The order of the low levels of He₂H₂⁴⁺ (square, R = 2.5 bohr)

Two electrons move in the continuum around fixed nuclei: He(1), H(1), He(2) and H(2) go round a square of side R, where R = 2.5. In atomic units Ĥ = h₁ + h₂ + 1/r₁₂, with h = −∇²/2 − 2/r_He(1) − 1/r_H(1) − 2/r_He(2) − 1/r_H(2). Energies omit the nuclear repulsion, 4·2/2.5 + 1/3.536 + 4/3.536 ≈ 4.614. The point group is D2h, with He(1) at (1.77, 0, 0), H(1) at (0, 1.77, 0), He(2) at (−1.77, 0, 0) and H(2) at (0, −1.77, 0). Levels are numbered 1¹Ag, 2¹Ag, … in each sector. How much of their order can be proved?

Bounds are rounded outwards (lower ones down, upper ones up). Gaps come from the printed numbers.

The states of h below −1.08 are counted by the eigenvalues above 1 of its Birman–Schwinger kernel. Expanding that in 1540 Sturmians, with a bound on the rest, shows that eigenvalue number 18 is at most 0.977, so there are only 17: 5×ag + 3×b₃u + 3×b₂u + 3×b₁u + b₁g + b₂g + b₃g. Gaussian orbitals |i⟩ approximate those, and 2×ag + b₁g + b₂g + 2×b₃u + b₂u more allow for correlation. Bounds on their residuals prove h ≥ Σ eᵢ|i⟩⟨i| − 1.08(1 − P), where P projects on all 24. These are the main ones used below, with their radius about the centre of charge, their mean inverse distance from each kind of centre (which shows where they sit) and their e:

orbital | √⟨r²⟩ | ⟨1/r_He(1)⟩ | ⟨1/r_H(1)⟩ | e
1ag | 1.83 | 1.08 | 0.43 | −3.423
1b₃u | 1.90 | 1.16 | 0.41 | −3.360
2ag | 1.82 | 0.59 | 0.66 | −2.378
1b₂u | 2.02 | 0.43 | 0.75 | −2.308
1b₁u | 2.2 | 0.45 | 0.42 | −1.894
3ag | 2.5 | 0.43 | 0.52 | −1.689
1b₁g | 2.5 | 0.47 | 0.42 | −1.677

Without repulsion a configuration has its bare energy, the sum of its e. A state with an electron outside P is only known to lie above −3.423 − 1.08 = −4.503, a ceiling on every bound from these orbitals. Bazley's projection restores part of the repulsion: by Cauchy–Schwarz, 1/r₁₂ is at least the operator that is (Q r₁₂ Q)⁻¹ on a set Q of configurations and 0 elsewhere, so that replacement lowers every level. Here Q holds all 576 products, and the true Ĥ in the same space gives upper bounds (36 s). Each gap is relative to the level's distance below the one-electron ion at −3.422.

level | leading configuration (uncertified) | its bare energy | lower | upper | gap
1¹Ag | (1ag)² 58% | −3.423 − 3.423 = −6.846 | −6.487 | −6.483 | 0.13%
1³B₃u | 1ag 1b₃u over 99% | −3.423 − 3.360 = −6.783 | −6.481 | −6.478 | 0.098%
1¹B₃u | 1ag 1b₃u 84% | −3.423 − 3.360 = −6.783 | −5.830 | −5.748 | 3.5%
2¹Ag | (1b₃u)² 47% | −3.360 − 3.360 = −6.720 | −5.822 | −5.743 | 3.4%
1³Ag | 1ag 2ag 98% | −3.423 − 2.378 = −5.801 | −5.372 | −5.360 | 0.62%
1³B₂u | 1ag 1b₂u 98% | −3.423 − 2.308 = −5.731 | −5.337 | −5.326 | 0.58%
2³B₃u | 1b₃u 2ag 98% | −3.360 − 2.378 = −5.738 | −5.316 | −5.305 | 0.58%
1¹B₂u | 1ag 1b₂u 96% | −3.423 − 2.308 = −5.731 | −5.307 | −5.290 | 0.91%
1³B₁g | 1b₃u 1b₂u 97% | −3.360 − 2.308 = −5.668 | −5.271 | −5.260 | 0.60%
1¹B₁g | 1b₃u 1b₂u 96% | −3.360 − 2.308 = −5.668 | −5.268 | −5.256 | 0.65%
3¹Ag | 1ag 2ag 78% | −3.423 − 2.378 = −5.801 | −5.255 | −5.193 | 3.5%
2¹B₃u | 1b₃u 2ag 80% | −3.360 − 2.378 = −5.738 | −5.206 | −5.146 | 3.5%
1³B₁u | 1ag 1b₁u 92% | −3.423 − 1.894 = −5.317 | −4.942 | −4.931 | 0.73%
1¹B₁u | 1ag 1b₁u 88% | −3.423 − 1.894 = −5.317 | −4.919 | −4.903 | 1.1%
1¹B₂g | 1b₃u 1b₁u 82% | −3.360 − 1.894 = −5.254 | −4.885 | −4.875 | 0.69%
1³B₂g | 1b₃u 1b₁u 87% | −3.360 − 1.894 = −5.254 | −4.882 | −4.873 | 0.62%
2³Ag | 1ag 3ag 86% | −3.423 − 1.689 = −5.112 | −4.760 | −4.745 | 1.1%
4¹Ag | 1ag 3ag 79% | −3.423 − 1.689 = −5.112 | −4.734 | −4.713 | 1.6%
2³B₁g | 1ag 1b₁g 91% | −3.423 − 1.677 = −5.100 | −4.723 | −4.708 | 1.2%
3¹B₃u | 1b₃u 3ag 68% | −3.360 − 1.689 = −5.049 | −4.708 | −4.695 | 1.0%
3³B₃u | 1b₃u 3ag 73% | −3.360 − 1.689 = −5.049 | −4.703 | −4.691 | 0.95%
2¹B₁g | 1ag 1b₁g 84% | −3.423 − 1.677 = −5.100 | −4.700 | −4.677 | 1.8%

The same calculation puts every other level at −4.675 or above, so exactly 12·1 + 10·3 = 42 states lie lower, counting each level's spin and spatial degeneracy. The proved order is 1¹Ag < 1³B₃u < {1¹B₃u, 2¹Ag} < 1³Ag < 1³B₂u < {2³B₃u, 1¹B₂u} < {1³B₁g, 1¹B₁g} < {3¹Ag, 2¹B₃u} < 1³B₁u < 1¹B₁u < {1¹B₂g, 1³B₂g} < 2³Ag < {4¹Ag, 2³B₁g, 3¹B₃u, 3³B₃u, 2¹B₁g}, with chains of overlapping enclosures in braces. Within braces, 4¹Ag lies below 3¹B₃u, 3³B₃u and 2¹B₁g; 2³B₁g lies below 3³B₃u and 2¹B₁g. Repulsion puts 1¹B₁g below 3¹Ag, although 1b₃u 1b₂u starts 0.133 above 1ag 2ag.

Separate Temple–Lehmann bounds with correlated Gaussians narrow 1¹Ag to [−6.4839220, −6.4838879], 1³B₃u to [−6.4784176, −6.4784055], 1¹B₃u to [−5.7587583, −5.7587308], 2¹Ag to [−5.75371, −5.75337] and 3¹Ag to [−5.2050, −5.2038]. That sharpens the order to 1¹Ag < 1³B₃u < 1¹B₃u < 2¹Ag < 1³Ag < 1³B₂u < {2³B₃u, 1¹B₂u} < {1³B₁g, 1¹B₁g} < {2¹B₃u, 3¹Ag} < 1³B₁u < 1¹B₁u < {1¹B₂g, 1³B₂g} < 2³Ag < {4¹Ag, 2³B₁g, 3¹B₃u, 3³B₃u, 2¹B₁g}. Within braces, 4¹Ag lies below 3¹B₃u, 3³B₃u and 2¹B₁g; 2³B₁g lies below 3³B₃u and 2¹B₁g.

Where one configuration makes up at least half of both a triplet and a singlet of the same symmetry, the best of these enclosures test Hund's rule. The means are those of the pure configuration in each spin:

configuration | levels | ⟨r₁₂⟩ | ⟨1/r₁₂⟩ | singlet − triplet | lower level
1ag 1b₃u | 1³B₃u, 1¹B₃u | 3.44, 1.14 | 0.307, 1.21 | [0.7196472, 0.7196868] | triplet
1ag 2ag | 1³Ag, 3¹Ag | 2.47, 2.35 | 0.457, 0.598 | [0.1550, 0.1682] | triplet
1ag 1b₂u | 1³B₂u, 1¹B₂u | 2.67, 2.50 | 0.420, 0.477 | [0.019, 0.047] | triplet
1b₃u 2ag | 2³B₃u, 2¹B₃u | 2.59, 2.33 | 0.447, 0.584 | [0.099, 0.170] | triplet
1b₃u 1b₂u | 1³B₁g, 1¹B₁g | 2.65, 2.63 | 0.423, 0.443 | [−0.008, 0.015] | undecided
1ag 1b₁u | 1³B₁u, 1¹B₁u | 2.76, 2.59 | 0.424, 0.485 | [0.012, 0.039] | triplet
1b₃u 1b₁u | 1³B₂g, 1¹B₂g | 2.73, 2.70 | 0.428, 0.465 | [−0.012, 0.007] | undecided
1ag 3ag | 2³Ag, 4¹Ag | 2.94, 2.87 | 0.405, 0.462 | [0.011, 0.047] | triplet
1ag 1b₁g | 2³B₁g, 2¹B₁g | 2.90, 2.85 | 0.424, 0.487 | [0.008, 0.046] | triplet
1b₃u 3ag | 3³B₃u, 3¹B₃u | 2.97, 2.91 | 0.408, 0.438 | [−0.017, 0.008] | undecided